The total spin of the ground state of a Heisenberg magnet on a graph of six sites and eight bonds

Site i has spin sᵢ and spin vector Sᵢ (ħ = 1). How large can the total spin of a ground state be, and how much does a larger spin cost?
  (a) H = 2S₁·S₂ + 2S₁·S₃ + 2S₂·S₄ + S₃·S₅ + S₃·S₆ + S₄·S₅ + S₄·S₆ + 3S₅·S₆, with all spins 1/2
  (b) H = S₁·S₂ + S₁·S₃ + S₂·S₄ + S₃·S₅ + S₃·S₆ + S₄·S₅ + S₄·S₆ + S₅·S₆, with all spins 1
  (c) H = 2S₁·S₂ + S₁·S₃ + S₂·S₄ + S₃·S₅ + S₃·S₆ + S₄·S₅ + S₄·S₆ − S₅·S₆, with all spins 1/2

Bounds are rounded outwards (lower ones down, upper ones up). Percentages come from the rounded numbers as printed.

(a) First take a + 3b, where a = (1,2)(3,4)(5,6), b = (1,3)(2,4)(5,6) are products of singlets (↑↓ − ↓↑)/√2. Between two of them, Sᵢ·Sⱼ is −3/4 or 3/4 times the overlap if their bonds link i to j in an odd or even number of steps, and otherwise 0. So
  ⟨a|H|a⟩ = (3/4)(−2 − 3) = −15/4
  ⟨a|b⟩ = 1/2, ⟨a|H|b⟩ = (3/8)(−2 − 2 − 2 − 3) = −27/8
  ⟨b|H|b⟩ = (3/4)(−2 − 2 − 3) = −21/4
and ⟨H⟩ = [−15/4 + 6·(−27/8) + 9·(−21/4)]/[1 + 6·(1/2) + 9] = −285/52 ≤ −5.4807.

If the spins of two groups of sites add up to p ≥ q, the scalar product of their spin vectors is at least −q(p + 1). Over all pairs of a group with total spin S, Σ Sᵢ·Sⱼ = [S(S+1) − Σ sᵢ(sᵢ+1)]/2. Two groups of sites whose spins add up to p and q have, at total spin S, a scalar product of at least [S(S+1) − p(p+1) − q(q+1)]/2. When a block's field μ equals one of its allowed values of S, S(S+1)/2 − μS is least there. A multiplet of spin 1 or more has a member with Σᵢ Sᵢᶻ ≥ 1. On it, write H as the sum of the left sides in
  S₁·S₃ − (S₁ + S₃)ᶻ ≥ (2 − 2·(3/4))/2 − 1 = −3/4
  S₂·S₄ − (S₂ + S₄)ᶻ ≥ −3/4
  S₅·S₆ − (S₅ + S₆)ᶻ ≥ −3/4
  S₁·(S₂ + S₃) ≥ −(1/2)·2 = −1
  S₂·(S₁ + S₄) ≥ −1
  S₃·S₅ + S₃·S₆ + S₅·S₆ ≥ (3/4 − 3·(3/4))/2 = −3/4
  S₄·S₅ + S₄·S₆ + S₅·S₆ ≥ −3/4
  Σᵢ Sᵢᶻ ≥ 1
The shared terms add up: 1 + 1 = 2 for S₁·S₃, S₂·S₄, S₁·S₂; −1 + 1 = 0 for S₁ᶻ, S₃ᶻ, S₂ᶻ, S₄ᶻ, S₅ᶻ, S₆ᶻ; 1 + 1 + 1 = 3 for S₅·S₆. So its energy is at least −19/4 = −4.75.

Every ground state therefore has spin 0, and reaching spin 1 costs at least −19/4 + 285/52 = 19/26 ≥ 0.7307. Numerically (uncertified) the two energies are −5.482 and −4.164, so that is 55% of the true cost.

(b) First take the state with
  S₃ + S₄ (spin 2) and S₅ + S₆ (spin 2) coupled to spin 0, with scalar product −6
  the singlet S₁·S₂ = −2
In a group of sites at its largest spin p, Sᵢ acts as sᵢ/p times the group's spin, and an inner bond gives sᵢsⱼ. A bond between separate factors of the state gives ⟨Sᵢᶻ⟩⟨Sⱼᶻ⟩. This gives ⟨H⟩ = −2 − 3/2 − 3/2 − 3/2 − 3/2 + 1 = −7.

A multiplet of spin 3 or more has a member with Σᵢ Sᵢᶻ ≥ 3. On it, write H as the sum of the left sides in
  S₁·S₂ − 2(S₁ + S₂)ᶻ ≥ (6 − 2·2)/2 − 4 = −3
  S₁·S₃ − (S₁ + S₃)ᶻ ≥ (2 − 2·2)/2 − 1 = −2
  S₂·S₄ − (S₂ + S₄)ᶻ ≥ −2
  (1/2)[(S₃ + S₄)·(S₅ + S₆) − 2(S₃ + S₄ + S₅ + S₆)ᶻ] ≥ (1/2)[(6 − 2·6)/2 − 4] = −7/2
  (1/2)[S₃·S₅ + S₃·S₆ + S₅·S₆ − 2(S₃ + S₅ + S₆)ᶻ] ≥ (1/2)[(6 − 3·2)/2 − 4] = −2
  (1/2)[S₄·S₅ + S₄·S₆ + S₅·S₆ − 2(S₄ + S₅ + S₆)ᶻ] ≥ −2
  3Σᵢ Sᵢᶻ ≥ 9
Here −1·2 − 1 + 3 = 0 for S₁ᶻ, S₂ᶻ; −1 − (1/2)·2 − (1/2)·2 + 3 = 0 for S₃ᶻ, S₄ᶻ; 1/2 + 1/2 = 1 for S₃·S₅, S₃·S₆, S₄·S₅, S₄·S₆, S₅·S₆; −(1/2)·2 − (1/2)·2 − (1/2)·2 + 3 = 0 for S₅ᶻ, S₆ᶻ. So its energy is at least −11/2 = −5.5.

Every ground state therefore has spin at most 2, and reaching spin 3 costs at least −11/2 + 7 = 3/2 = 1.5. Numerically the two energies are −7.531 and −3.722, so that is 39% of the true cost.

(c) First take 4a + 3b − c, where a = (1,2)(3,5)(4,6), b = (1,2)(3,6)(4,5), c = (1,5)(2,6)(3,4). Between two of them, Sᵢ·Sⱼ is −3/4 or 3/4 times the overlap if their bonds link i to j in an odd or even number of steps, and otherwise 0. So
  ⟨a|H|a⟩ = (3/4)(−2 − 1 − 1) = −3
  ⟨a|b⟩ = 1/2, ⟨a|H|b⟩ = (3/8)(−2 − 1 − 1 − 1 − 1 − 1) = −21/8
  ⟨a|c⟩ = 1/4, ⟨a|H|c⟩ = (3/16)(−2 + 1 + 1 − 1 + 1 + 1 − 1 + 1) = 3/16
  ⟨b|H|b⟩ = (3/4)(−2 − 1 − 1) = −3
  ⟨b|c⟩ = −1/4, ⟨b|H|c⟩ = (−3/16)(−2 − 1 − 1 + 1 − 1 − 1 + 1 + 1) = 9/16
  ⟨c|H|c⟩ = (3/4)(0) = 0
and ⟨H⟩ = [16·(−3) + 24·(−21/8) − 8·(3/16) + 9·(−3) − 6·(9/16)]/[16 + 24·(1/2) − 8·(1/4) + 9 − 6·(−1/4) + 1] = −3.81.

A multiplet of spin 1 or more has a member with Σᵢ Sᵢᶻ ≥ 1. On it, write H as the sum of the left sides in
  −S₅·S₆ ≥ −1/4
  (2/3)[S₁·S₂ − (S₁ + S₂)ᶻ] ≥ (2/3)[(2 − 2·(3/4))/2 − 1] = −1/2
  (2/3)S₁·(S₂ + S₃) ≥ −(2/3)·(1/2)·2 = −2/3
  (2/3)S₂·(S₁ + S₄) ≥ −2/3
  (1/3)S₃·(S₁ + S₅ + S₆) ≥ −(1/3)·(1/2)·(5/2) = −5/12
  (1/3)S₄·(S₂ + S₅ + S₆) ≥ −5/12
  (2/3)[(S₃ + S₄)·(S₅ + S₆) − (S₃ + S₄ + S₅ + S₆)ᶻ] ≥ (2/3)[(2 − 2·2)/2 − 1] = −4/3
  (2/3)Σᵢ Sᵢᶻ ≥ 2/3
Here 2/3 + 2/3 + 2/3 = 2 for S₁·S₂; −2/3 + 2/3 = 0 for S₁ᶻ, S₂ᶻ, S₃ᶻ, S₄ᶻ, S₅ᶻ, S₆ᶻ; 2/3 + 1/3 = 1 for S₁·S₃, S₂·S₄; 1/3 + 2/3 = 1 for S₃·S₅, S₃·S₆, S₄·S₅, S₄·S₆. So its energy is at least −43/12 ≥ −3.5834.

Every ground state therefore has spin 0, and reaching spin 1 costs at least −43/12 + 381/100 = 17/75 ≥ 0.2266. Numerically the two energies are −3.812 and −2.831, so that is 23% of the true cost.